Handy–Bessis bounds for a superconducting island with Josephson energy −8 cos φ + 2 sin 3φ

A superconducting island has H = 4n² + V in units of its charging energy e²/2C, with V = −8 cos φ + 2 sin 3φ. The phase φ has period 2π, and n = −i d/dφ counts Cooper pairs, with no cut-off. V has a local minimum of −9.25 at φ ≈ −0.360; a local maximum of 9.25 at φ ≈ 2.78. Bound the lowest level, E₀.

Bounds, including derived ones, are rounded outwards (lower ones down, upper ones up). Widths come from the printed numbers.

The lowest state has no node, so cₜ = ∫ψ cos tφ dφ and sₜ = ∫ψ sin tφ dφ are the moments of a positive measure. For a test function h, (H − E)h = R with
  R = −4h″ + (−8 cos φ + 2 sin 3φ − E)h.
At E = E₀, ∫Rψ dφ = 0. Taking h = cos tφ and sin tφ gives
  −4cₜ₊₁ + [4t² − E]cₜ − 4cₜ₋₁ + sₜ₊₃ − sₜ₋₃ = 0
  −cₜ₊₃ + cₜ₋₃ − 4sₜ₊₁ + [4t² − E]sₜ − 4sₜ₋₁ = 0
With c₀ = 1, in terms of E, c₁, s₁, c₂, s₂ and c₃,
  s₃ = 0.5E + 4c₁
  c₄ = 4s₁ − Es₁ + c₂ − 4s₂
  s₄ = 4 − 4c₁ + Ec₁ + 4c₂ − s₂
  c₅ = −2E − 15c₁ − 4s₁ + 16s₂ − Es₂
  s₅ = 4c₁ − s₁ − 16c₂ + Ec₂ + 4c₃

Their Toeplitz matrix must be positive. Where that fails, some h has R > 0, which the integral above forbids at E₀. At E = −5.3,
  h = 560 + 340 cos φ − 70 sin φ + 100 cos 2φ + cos 3φ − 50 sin 3φ
  h″ = −340 cos φ + 70 sin φ − 400 cos 2φ − 9 cos 3φ + 450 sin 3φ
  R = 1558 − 1718 cos φ − 551 sin φ + 696 cos 2φ + 820 sin 2φ − 358.7 cos 3φ − 945 sin 3φ + 66 cos 4φ + 540 sin 4φ + 100 sin 5φ + 50 cos 6φ + sin 6φ
R is positive, with minimum 120 at φ ≈ −0.279. As h > 0 too, the local energy E + R/h exceeds E, and E₀ > −5.3 (Barta).
At E = −3,
  h = −300 − 500 cos φ − 100 cos 2φ + 20 sin 2φ − cos 3φ + 30 sin 3φ
  h″ = 500 cos φ + 400 cos 2φ − 80 sin 2φ + 9 cos 3φ − 270 sin 3φ
  R = 1130 − 680 cos φ − 180 sin φ + 104 cos 2φ − 240 sin 2φ + 361 cos 3φ + 490 sin 3φ + 4 cos 4φ − 620 sin 4φ − 20 cos 5φ − 100 sin 5φ − 30 cos 6φ − sin 6φ
R is positive, with minimum 60 at φ ≈ −1.00. Here h changes sign at φ ≈ −2.02 and 2.15. Kept only where h < 0, so that hR < 0, the test function is a trial state of energy below E, so E₀ < −3.
The table has the best bounds found as more moments are used, each with an exactly checked h. Diagonalization guides the search for E. The interval's width is relative to the first excitation energy, E₁ − E₀ ≈ 7.00.

moments up to | matrix size | E₀ | width | seconds
harmonic 4 | 5 | [−7.5, 0.1] | 1.1 | 0.03
harmonic 6 | 7 | [−5.1, −3.5] | 0.23 | 0.03
harmonic 8 | 9 | [−4.396, −4.312] | 0.012 | 0.06
harmonic 10 | 11 | [−4.3557, −4.3524] | 4.7×10⁻⁴ | 0.08
harmonic 12 | 13 | [−4.35412, −4.35401] | 1.6×10⁻⁵ | 0.1
harmonic 14 | 15 | [−4.3540666, −4.3540649] | 2.4×10⁻⁷ | 0.2

E₀ is concave in the coefficient of sin 3φ in V, with slope ⟨sin 3φ⟩. The same method gives E₀ ≥ −4.3401232 at 1.8 and E₀ ≥ −4.3694612 at 2.2. The chords to E₀ ≤ −4.3540649 at 2 put ⟨sin 3φ⟩ in [−0.0770, −0.0697], and diagonalization gives −0.0733.

Perturbation theory about the free island multiplies its lowest state by 1 + h₁ + h₂ + …, with
  h₁ = (36 cos φ − sin 3φ)/18
  h₂ = (1296 cos 2φ − 360 sin 2φ − 90 sin 4φ − cos 6φ)/2592
Its energy term vanishes at orders 3 and 5. Its partial sums, of the terms as rounded, compare with the best bounds on E₀ as follows.

order | energy term | sum | (sum − nearer bound)/(E₁ − E₀)
0 and 1 | 0 | 0 | 0.62
2 | −145/18 ≈ −8.06 | −8.06 | −0.53
4 | ≈ 13.93 | 5.87 | 1.5
6 | ≈ −51.27 | −45.40 | −5.9

Let E* be the lowest level for V = −4 cos φ + 2 sin 3φ. With test functions h,
  R = −4h″ + (−4 cos φ + 2 sin 3φ − E)h
  −2cₜ₊₁ + [4t² − E]cₜ − 2cₜ₋₁ + sₜ₊₃ − sₜ₋₃ = 0
  −cₜ₊₃ + cₜ₋₃ − 2sₜ₊₁ + [4t² − E]sₜ − 2sₜ₋₁ = 0
  s₃ = 0.5E + 2c₁
  c₄ = 4s₁ − Es₁ + c₂ − 2s₂
  s₄ = 2 − 4c₁ + Ec₁ + 2c₂ − s₂
At E = −2.4,
  h = 2700 + 1000 cos φ − 100 sin φ + 200 cos 2φ + cos 3φ − 200 sin 3φ
  h″ = −1000 cos φ + 100 sin φ − 800 cos 2φ − 9 cos 3φ + 1800 sin 3φ
  R = 4280 − 4800 cos φ − 440 sin φ + 1578 cos 2φ + 1600 sin 2φ − 361.6 cos 3φ − 2280 sin 3φ + 98 cos 4φ + 1400 sin 4φ + 200 sin 5φ + 200 cos 6φ + sin 6φ
R is positive, with minimum 230 at φ ≈ −0.365. Also h > 0, so E* > −2.4.
At E = −0.5,
  h = −3000 − 3000 cos φ − 400 cos 2φ + 200 sin 2φ − cos 3φ + 200 sin 3φ
  h″ = 3000 cos φ + 1600 cos 2φ − 800 sin 2φ + 9 cos 3φ − 1800 sin 3φ
  R = 4700 − 500 cos φ − 800 sin φ − 598 cos 2φ − 100 sin 2φ + 763.5 cos 3φ + 900 sin 3φ + 2 cos 4φ − 3400 sin 4φ − 200 cos 5φ − 400 sin 5φ − 200 cos 6φ − sin 6φ
R is positive, with minimum 860 at φ ≈ −2.78. Here h < 0, so the local energy E + R/h is below E, and E* < −0.5.
Moments up to harmonic 14 put E* in [−1.5788372, −1.5788353], and E* − E₀ in [2.7752277, 2.7752313].